Bazley's bounds for two charged anyons with statistics parameter 1/4 in a trap

Two anyons in a plane gain the phase exp(iπα), α = 1/4, on exchange, and their wavefunction vanishes at contact. They have H = ½(p₁² + p₂² + r₁² + r₂²) + V in oscillator units, with V = 8/r at distance r. E is the second level with relative angular momentum α and an unexcited centre of mass.

Bounds are rounded outwards (lower ones down, upper ones up). Gaps and other percentages come from the printed numbers.

Write the state as f(r) times the free r^(1/4) exp(−r²/4). On f, H = 9/4 + K + V, and means ⟨…⟩ have the weight r^(3/2) exp(−r²/2). Here Krᵏ = k rᵏ − k(k + 1/2) rᵏ⁻², so Kr² = −5 + 2r². ⟨Krᵏ⟩ = 0 and ⟨r⟩ = μ = √2 Γ(7/4)/Γ(5/4) ≈ 1.433966 give ⟨r⁻¹⟩ = (2/3)μ, ⟨r²⟩ = 5/2, ⟨r³⟩ = (7/2)μ, ⟨r⁴⟩ = 45/4 and ⟨r⁵⟩ = (77/4)μ.

K has eigenfunctions f₀ = 1 and f₁ = 1 − (2/5)r², at 0 and 2, and ⟨f₁²⟩ = ⟨1 − (4/5)r² + (4/25)r⁴⟩ = 1 − 2 + 9/5 = 4/5. If P projects on the first n, Schwarz's inequality gives Bazley's V ≥ P(PV⁻¹P)⁻¹P. K plus this smaller operator is an n × n matrix with all other levels untouched, so its levels are lower bounds. V⁻¹ = r/8 needs
⟨f₀|r|f₀⟩ = ⟨r⟩ = μ
⟨f₀|r|f₁⟩ = ⟨r − (2/5)r³⟩ = μ − (7/5)μ = −(2/5)μ
⟨f₁|r|f₁⟩ = ⟨r − (4/5)r³ + (4/25)r⁵⟩ = μ − (14/5)μ + (77/25)μ = (32/25)μ.
Normalized, V⁻¹ ≈ [[0.1792, −0.08016], [−0.08016, 0.2868]], which is inverted before rounding.
For n = 2, inverting and adding K gives [[6.376, 1.782], [1.782, 5.985]], with second eigenvalue 6.1805 + √(0.1955² + 1.782²) ≈ 7.973. Merging all its eigenvalues, 4.388 and 7.973, with the untouched 4, 6, … leaves E − 9/4 ≥ 4.387.

From above, ⟨1/r − (2/5)r⟩ = (2/3)μ − (2/5)μ = (4/15)μ and ⟨1/r − (4/5)r + (4/25)r³⟩ = (2/3)μ − (4/5)μ + (14/25)μ = (32/75)μ give the Ritz matrix [[7.648, 3.420], [3.420, 8.118]], with second eigenvalue 7.883 + √(0.235² + 3.420²) ≈ 11.311. Here are the bounds on E − 9/4, with gaps relative to V's shift of this level, about 4.16.
n | lower | upper | gap
2 | 4.387 | 11.312 | 166%
3 | 6.000 | 6.261 | 6.3%
4 | 6.1556 | 6.1570 | 0.034%
8 | 6.15600 | 6.15659 | 0.014%
16 | 6.15604 | 6.15645 | 0.0099%
32 | 6.15612 | 6.15635 | 0.0055%
The last step divides the gap by 0.0099/0.0055 ≈ 1.8 ≈ 2^0.8, and 68% of the rest is the lower bound's, measured from the middle of the final enclosure. Even functions miss the cusp f′(0)/f(0) = 16/3. Inner projections and Rayleigh–Ritz on 8 powers of r, odd ones included (30 ms), give 6.15627599806 ≤ E − 9/4 ≤ 6.15627599821. Altogether 8.40627599806 ≤ E ≤ 8.40627599821.